A particle in a polyiamond of 38 triangles

·· ·· ·· ▲A ▼B ▲C ·· ·· ·· ··
·· ▼D ▲E ▼F ▲G ▼H ▲I ·· ·· ··
·· ▲J ·· ▲K ▼L ▲M ▼N ▲O ·· ··
▲P ▼Q ▲R ▼S ▲T ▼U ▲V ▼W ▲X ··
▼Y ▲Z ▼a ▲b ▼c ▲d ▼e ▲f ▼g ▲h
▲i ▼j ·· ▼k ▲l ·· ·· ·· ·· ··

These equilateral triangles of side 1 are joined along their common edges. Bound the lowest eigenvalue λ₁ of the continuum −∇² with hard walls. Which corners limit the accuracy?

Bounds are rounded outwards (lower ones down, upper ones up), and the tabulated levels μ are rounded down. Gaps come from the printed bounds.

The area is 19√3/2, so Faber–Krahn gives λ₁ ≥ 1.104. Along the three lattice directions, chord lengths ℓ are at most (6, 5, 4) in R and a; (5, 5, 4) in U; (5, 4, 4) in b. Each chord costs at least π²/ℓ², |∇ψ|² is 2/3 of the three squared derivatives' sum, and no triangle, listed or not, has a smaller Σ1/ℓ² than the first, so λ₁ ≥ (2π²/3)(1/36 + 1/25 + 1/16) ≥ 0.8571.

Crouzeix–Raviart functions are linear on each triangle and match only at edge midpoints. Their lowest level μ obeys μu = 16u − 4s, where s sums u over the other edges of an edge's two triangles. By Collatz–Wielandt, the largest s/u for any positive u on the 45 inner edges bounds μ from below:

edge | u | s | s/u ≤
AB | 8 | 18 + 9 = 27 | 3.375
AF | 18 | 8 + 17 + 38 = 63 | 3.500
BC | 9 | 8 + 23 = 31 | 3.445
CH | 23 | 9 + 42 + 29 = 80 | 3.479
DE | 5 | 17 | 3.400
EF | 17 | 18 + 5 + 38 = 61 | 3.589
FG | 38 | 18 + 17 + 42 + 59 = 136 | 3.579
GH | 42 | 23 + 38 + 59 + 29 = 149 | 3.548
GL | 59 | 38 + 42 + 55 + 77 = 212 | 3.594
HI | 29 | 23 + 42 + 39 = 104 | 3.587
IN | 39 | 29 + 70 + 41 = 140 | 3.590
JQ | 22 | 25 + 53 = 78 | 3.546
KL | 55 | 59 + 61 + 77 = 197 | 3.582
KS | 61 | 55 + 75 + 89 = 219 | 3.591
LM | 77 | 59 + 55 + 70 + 93 = 277 | 3.598
MN | 70 | 39 + 77 + 93 + 41 = 250 | 3.572
MU | 93 | 77 + 70 + 99 + 89 = 335 | 3.603
NO | 41 | 39 + 70 + 38 = 147 | 3.586
OW | 38 | 41 + 63 + 33 = 137 | 3.606
PQ | 25 | 22 + 14 + 53 = 89 | 3.560
PY | 14 | 25 + 24 = 49 | 3.500
QR | 53 | 22 + 25 + 75 + 66 = 188 | 3.548
RS | 75 | 61 + 53 + 66 + 89 = 269 | 3.587
Ra | 66 | 53 + 75 + 48 + 61 = 237 | 3.591
ST | 89 | 61 + 75 + 99 + 86 = 321 | 3.607
TU | 99 | 93 + 89 + 86 + 89 = 357 | 3.607
Tc | 86 | 89 + 99 + 67 + 55 = 310 | 3.605
UV | 89 | 93 + 99 + 63 + 64 = 319 | 3.585
VW | 63 | 38 + 89 + 64 + 33 = 224 | 3.556
Ve | 64 | 89 + 63 + 43 + 35 = 230 | 3.594
WX | 33 | 38 + 63 + 17 = 118 | 3.576
Xg | 17 | 33 + 18 + 10 = 61 | 3.589
YZ | 24 | 14 + 48 + 22 = 84 | 3.500
Za | 48 | 66 + 24 + 22 + 61 = 173 | 3.605
Zj | 22 | 24 + 48 + 7 = 79 | 3.591
ab | 61 | 66 + 48 + 67 + 39 = 220 | 3.607
bc | 67 | 86 + 61 + 39 + 55 = 241 | 3.598
bk | 39 | 61 + 67 + 11 = 139 | 3.565
cd | 55 | 86 + 67 + 43 = 196 | 3.564
de | 43 | 64 + 55 + 35 = 154 | 3.582
ef | 35 | 64 + 43 + 18 = 125 | 3.572
fg | 18 | 17 + 35 + 10 = 62 | 3.445
gh | 10 | 17 + 18 = 35 | 3.500
ij | 7 | 22 | 3.143
kl | 11 | 39 | 3.546

So μ ≥ 16 − 4×321/89 = 140/89, from ST. Liu's bound 1/λ₁ ≤ 1/μ + (0.1893h)² allows for what such functions miss on triangles of side h. With h = 1 it gives λ₁ ≥ 1.489. From above, take a continuous piecewise linear ψ with these values on the lattice with h = 1/2, where dots lie on the wall:

                 ·   ·   ·
               ·   1   1   ·
     ·   ·   ·   2   3   3   ·
       ·   0   1   4   6   5   ·
         ·   ·   ·   8  10   7   ·
       ·   ·   ·   8  13  13   8   ·
     ·   1   ·   9  15  17  14   8   ·
   ·   2   4   8  14  17  16  12   6   ·
 ·   2   4   7  11  14  14  12   8   4   ·
   ·   2   4   6   8   8   8   6   4   1   ·
     ·   1   ·   3   ·   ·   ·   ·   ·   ·   ·
   ·   0   ·   ·   1   ·
 ·   ·   ·       ·   ·   ·

With Σψ² = 3760 and Σψψ′ = 9920 over neighbouring pairs, λ₁ ≤ 32(11280 − 9920)/(11280 + 9920) ≤ 2.053. On finer meshes, the same two methods give:

h | edges | μ | lower | upper | gap/upper | time
1/2 | 204 | 1.80165 | 1.773 | 2.038 | 13% | 10 ms
1/4 | 864 | 1.8609 | 1.853 | 1.950 | 5.0% | 20 ms
1/8 | 3552 | 1.884 | 1.882 | 1.920 | 2.0% | 50 ms
1/16 | 14400 | 1.894 | 1.893 | 1.909 | 0.84% | 0.6 s (also bounding λ₂ to λ₅)

The finest mesh also proves λ₂ ≥ ρ = 3.54. For a normalized trial state u of energy Λ < ρ and a field σ with div σ = −Λu, let η² = ∫|σ − ∇u|². Lehmann–Goerisch gives 1/λ₁ ≤ 1/Λ + ρη²/(Λ²(ρ − Λ)).

degree | triangles | η² | lower | upper Λ | gap/upper | time
2 | 152 | 0.027 | 1.862 | 1.9201 | 3.0% | 10 ms
4 | 152 | 0.00725 | 1.889 | 1.90551 | 0.87% | 20 ms
2 | 288, graded | 0.00374 | 1.8962 | 1.9043 | 0.43% | 20 ms
4 | 424, graded | 3.4×10⁻⁵ | 1.900970 | 1.901044 | 0.0039% | 50 ms

At a corner of angle θ, ψ grows as r to the power 180°/θ. With degree 4 and no grading, the small triangles that touch singular corners hold these shares of η²:

corner shared by | angle | exponent | share
JKQRS | 300° | 3/5 | 33.0%
EFGKL | 300° | 3/5 | 26.2%
bcdkl | 300° | 3/5 | 23.4%
Zabjk | 300° | 3/5 | 16.5%
YZij | 240° | 3/4 | 0.3%
ADEF | 240° | 3/4 | 0.2%
the other six together | – | – | <0.1%

The rest of the mesh holds 0.4%.